Handy–Bessis bounds for the potential 10/r⁴ − 6r − 2r³ + r⁴ (three dimensions, ℓ = 1)

A particle in three dimensions has H = p² + V(r), with V = 10/r⁴ − 6r − 2r³ + r⁴ and ħ = 2m = 1. Its angular momentum is ℓ = 1. Bound the lowest level of this sector, E₀.

Bounds, including derived ones, are rounded outwards (lower ones down, upper ones up). Widths and widening factors come from the printed numbers.

The reduced radial function u obeys −u″ + Uu = Eu, with U = 10r⁻⁴ + 2r⁻² − 6r − 2r³ + r⁴, and vanishes at the origin faster than any power. The lowest state has no node, so μₜ = ∫rᵗu dr are the moments of a positive measure. For a test function h, (H − E)h = R with
  R = −h″ + (r⁴ − 2r³ − 6r + 2r⁻² + 10r⁻⁴ − E)h.
At E = E₀, ∫Ru dr = 0. Taking h = rᵗ for any integer t gives
  μₜ₊₄ − 2μₜ₊₃ − 6μₜ₊₁ − Eμₜ − (t + 1)(t − 2)μₜ₋₂ + 10μₜ₋₄ = 0
With μ₀ = 1, in terms of E, μ₁, μ₋₁, μ₂, μ₋₂, μ₃, μ₋₃ and μ₄,
  μ₋₄ = 0.1E + 0.6μ₁ − 0.2μ₋₂ + 0.2μ₃ − 0.1μ₄
  μ₋₅ = 0.6 + 0.1Eμ₋₁ + 0.2μ₂ − 0.1μ₃
  μ₅ = Eμ₁ − 2μ₋₁ + 6μ₂ − 10μ₋₃ + 2μ₄
  μ₋₆ = 0.04E + 0.44μ₁ + 0.6μ₋₁ − 0.1μ₂ − 0.08μ₋₂ + 0.1Eμ₋₂ + 0.08μ₃ − 0.04μ₄

Their Hankel matrix must be positive, also when weighted by r. Where that fails, some h has R > 0, which the integral above forbids at E₀. At E = −9.2,
  h = 0.3r² − 2.9r + 10.332 − 17.13r⁻¹ + 14.5r⁻² − 6r⁻³ + r⁻⁴
  h″ = 0.6 − 34.26r⁻³ + 87r⁻⁴ − 72r⁻⁵ + 20r⁻⁶
  R = 0.3r⁶ − 3.5r⁵ + 16.132r⁴ − 39.594r³ + 68.92r² − 123.672r + 210.8344 − 252.396r⁻¹ + 193.064r⁻² − 90.2r⁻³ + 54.52r⁻⁴ − 111.3r⁻⁵ + 127r⁻⁶ − 60r⁻⁷ + 10r⁻⁸
R is positive for r > 0, with minimum 0.0036 at r ≈ 2.06. As h > 0 too, the local energy E + R/h exceeds E, and E₀ > −9.2 (Barta).
At E = −8,
  h = 4r³ − 38.6r² + 145.76r − 280.21 + 305.44r⁻¹ − 194r⁻² + 70r⁻³ − 13r⁻⁴ + r⁻⁵
  h″ = 24r − 77.2 + 610.88r⁻³ − 1164r⁻⁴ + 840r⁻⁵ − 260r⁻⁶ + 30r⁻⁷
  R = 4r⁷ − 46.6r⁶ + 222.96r⁵ − 595.73r⁴ + 1129.46r³ − 1988.24r² + 3289.34r − 4227.32 + 3966.04r⁻¹ − 2920.42r⁻² + 2095.6r⁻³ − 2136.1r⁻⁴ + 2362.4r⁻⁵ − 1706r⁻⁶ + 672r⁻⁷ − 130r⁻⁸ + 10r⁻⁹
R is positive for r > 0, with minimum 0.0080 at r ≈ 2.01. Also h > 0, so E₀ > −8.
At E = 0,
  h = 0.2r³ − 3.4r² + 21.9r − 66.49 + 103.2r⁻¹ − 87.4r⁻² + 41r⁻³ − 10r⁻⁴ + r⁻⁵
  h″ = 1.2r − 6.8 + 206.4r⁻³ − 524.4r⁻⁴ + 492r⁻⁵ − 200r⁻⁶ + 30r⁻⁷
  R = 0.2r⁷ − 3.8r⁶ + 28.7r⁵ − 111.49r⁴ + 256.58r³ − 425.2r² + 613.94r − 711.2 + 591.2r⁻¹ − 414.98r⁻² + 279r⁻³ − 321.3r⁻⁴ + 622r⁻⁵ − 694r⁻⁶ + 382r⁻⁷ − 100r⁻⁸ + 10r⁻⁹
R is positive for r > 0, with minimum 0.010 at r ≈ 1.24. Here h changes sign at r ≈ 1.01 and 2.83. Kept only where h < 0, so that hR < 0, the test function is a trial state of energy below E, so E₀ < 0.
The table has the best bounds found as more moments are used, each with an exactly checked h. Diagonalization guides the search for E. The interval's width is relative to the first excitation energy in this sector, E₁ − E₀ ≈ 8.14.

moments | matrix size | E₀ | width | seconds
r⁻⁵ to r³ | 5 | ≥ −11.5 | — | 0.03
r⁻⁶ to r⁴ | 6 | ≥ −10.6 | — | 0.04
r⁻⁷ to r⁵ | 7 | ≥ −10.6 | — | 0.06
r⁻⁸ to r⁶ | 8 | [−9.1, 48.8] | 7.1 | 0.1
r⁻⁹ to r⁷ | 9 | [−7.9, −1.1] | 0.84 | 0.1
r⁻¹¹ to r⁹ | 11 | [−7.6, −6.62] | 0.12 | 0.1
r⁻¹³ to r¹¹ | 13 | [−7.10, −6.84] | 0.032 | 0.2
r⁻¹⁵ to r¹³ | 15 | [−7.035, −6.979] | 0.0069 | 0.3
r⁻¹⁷ to r¹⁵ | 17 | [−7.011, −6.999] | 0.0015 | 0.4
r⁻²¹ to r¹⁹ | 21 | [−7.00504, −7.00461] | 5.3×10⁻⁵ | 0.9

With moments from r⁻¹³ to r¹¹: leaving out the matrix weighted by r widens the interval to [−7.15, −6.60], by a factor of 2.1.

E₀ is concave in the coefficient of r⁴ in V, with slope ⟨r⁴⟩. The same method gives E₀ ≥ −7.36487 at 0.98 and E₀ ≥ −6.65894 at 1.02. The chords to E₀ ≤ −7.00461 at 1 put ⟨r⁴⟩ in [17.28, 18.02], and diagonalization gives 17.64.

Let E* be the lowest level for ℓ = 2. With test functions h,
  R = −h″ + (r⁴ − 2r³ − 6r + 6r⁻² + 10r⁻⁴ − E)h
  μₜ₊₄ − 2μₜ₊₃ − 6μₜ₊₁ − Eμₜ − (t + 2)(t − 3)μₜ₋₂ + 10μₜ₋₄ = 0
  μ₋₄ = 0.1E + 0.6μ₁ − 0.6μ₋₂ + 0.2μ₃ − 0.1μ₄
  μ₋₅ = 0.6 + 0.1Eμ₋₁ + 0.2μ₂ − 0.1μ₃ − 0.4μ₋₃
  μ₅ = Eμ₁ − 6μ₋₁ + 6μ₂ − 10μ₋₃ + 2μ₄
At E = −8,
  h = 0.3r² − 2.87r + 10.182 − 16.94r⁻¹ + 14.4r⁻² − 6r⁻³ + r⁻⁴
  h″ = 0.6 − 33.88r⁻³ + 86.4r⁻⁴ − 72r⁻⁵ + 20r⁻⁶
  R = 0.3r⁶ − 3.47r⁵ + 15.922r⁴ − 39.104r³ + 67.9r² − 118.852r + 197.296 − 241.14r⁻¹ + 215.292r⁻² − 150.46r⁻³ + 109.82r⁻⁴ − 133.4r⁻⁵ + 130r⁻⁶ − 60r⁻⁷ + 10r⁻⁸
R is positive for r > 0, with minimum 0.0012 at r ≈ 2.11. Also h > 0, so E* > −8.
Moments from r⁻²¹ to r¹⁹ put E* in [−5.87154, −5.87104], and E* − E₀ in [1.13307, 1.13400].